Quantum Max Cut on a sawtooth chain of 6 triangles

On 13 qubits, hᵢⱼ = (1 − SWAPᵢⱼ)/2 projects on a singlet. Bound the top eigenvalue λ of Σ hᵢⱼ over the 18 edges 1–2, 1–3, 2–3, 3–4, 3–5, 4–5, 5–6, 5–7, 6–7, 7–8, 7–9, 8–9, 9–10, 9–11, 10–11, 11–12, 11–13, 12–13.

Bounds are rounded outwards (lower ones down, upper ones up). Percentages come from the printed bounds.

Any state's score bounds λ from below. A maximum cut, {1,2,4,5,6,8,9,10,12,13} | {3,7,11}, misses 1–2, 4–5, 5–6, 8–9, 9–10, 12–13, and scores 12/2 as a product state. Singlets on the matching 1–3, 4–5, 6–7, 8–9, 10–11, 12–13 leave 1/4 on the other edges, and score 6 + 12/4 = 9.

From above, a star of d edges has Σh ≤ (d+1)/2, so the positive parts of 2⟨h⟩ − 1 form a fractional matching. Its dual, yᵢ + yⱼ ≥ 1 with y = 1/2 on every vertex, gives λ ≤ (18 + 6.5)/2 = 12.25.

Squares of Hermitian operators are nonnegative, and expand by h² = h and {hᵢⱼ, hᵢₖ} = (hᵢⱼ + hᵢₖ − hⱼₖ)/2. Images are under the 8 symmetries generated by (12 13), (1 2) and (1 12)(2 13)(3 11)(4 10)(5 9)(6 8).
  (3 − 2(h₁,₂ + h₁,₃ + h₂,₃))² = 9 − 6(h₁,₂ + h₁,₃ + h₂,₃), weight 1, 2 images
  (3 − 2(h₃,₄ + h₃,₅ + h₄,₅))² = 9 − 6(h₃,₄ + h₃,₅ + h₄,₅), weight 1, 2 images
  (3 − 2(h₅,₆ + h₅,₇ + h₆,₇))² = 9 − 6(h₅,₆ + h₅,₇ + h₆,₇), weight 1, 2 images
The weighted sum is ≥ 0, with constant 2×9 + 2×9 + 2×9 = 54. Each coefficient of −h should reach 6:
  1–2, 12–13: 6
  1–3, 2–3, 11–12, 11–13: 6
  3–4, 10–11: 6
  3–5, 9–11: 6
  4–5, 9–10: 6
  5–6, 8–9: 6
  5–7, 7–9: 6
  6–7, 7–8: 6
So λ ≤ 54/6 = 9.

The matching state attains this, so λ = 9 exactly, and the stars are 36% off. At level k of a hierarchy, a semidefinite program finds the best sum of squares of degree-k polynomials in Paulis or swaps:
  Pauli level 1 (31 moments): λ ≤ 11.2501, 25% off
  swap level 1 (633 moments, 0.1 s): λ ≤ 9.00001, <0.001% off

Total spin 13/2 scores 0. For each lower total spin S, the top eigenvalue, and its bound from swap level 1 with ⟨hS²⟩ = S(S+1)⟨h⟩ imposed:
  S = 11/2, irrep [12,1], dimension 13 − 1 = 12: 2.915; bound 2.934
  S = 9/2, irrep [11,2], dimension 78 − 13 = 65: 5.519; bound 5.659
  S = 7/2, irrep [10,3], dimension 286 − 78 = 208: 7.531; bound 7.684
  S = 5/2, irrep [9,4], dimension 715 − 286 = 429: 8.292; bound 8.777
  S = 3/2, irrep [8,5], dimension 1287 − 715 = 572: 8.732; bound 9.001
  S = 1/2, irrep [7,6], dimension 1716 − 1287 = 429: 9.000; bound 9.001
Only S = 1/2 and 3/2 have bounds reaching λ.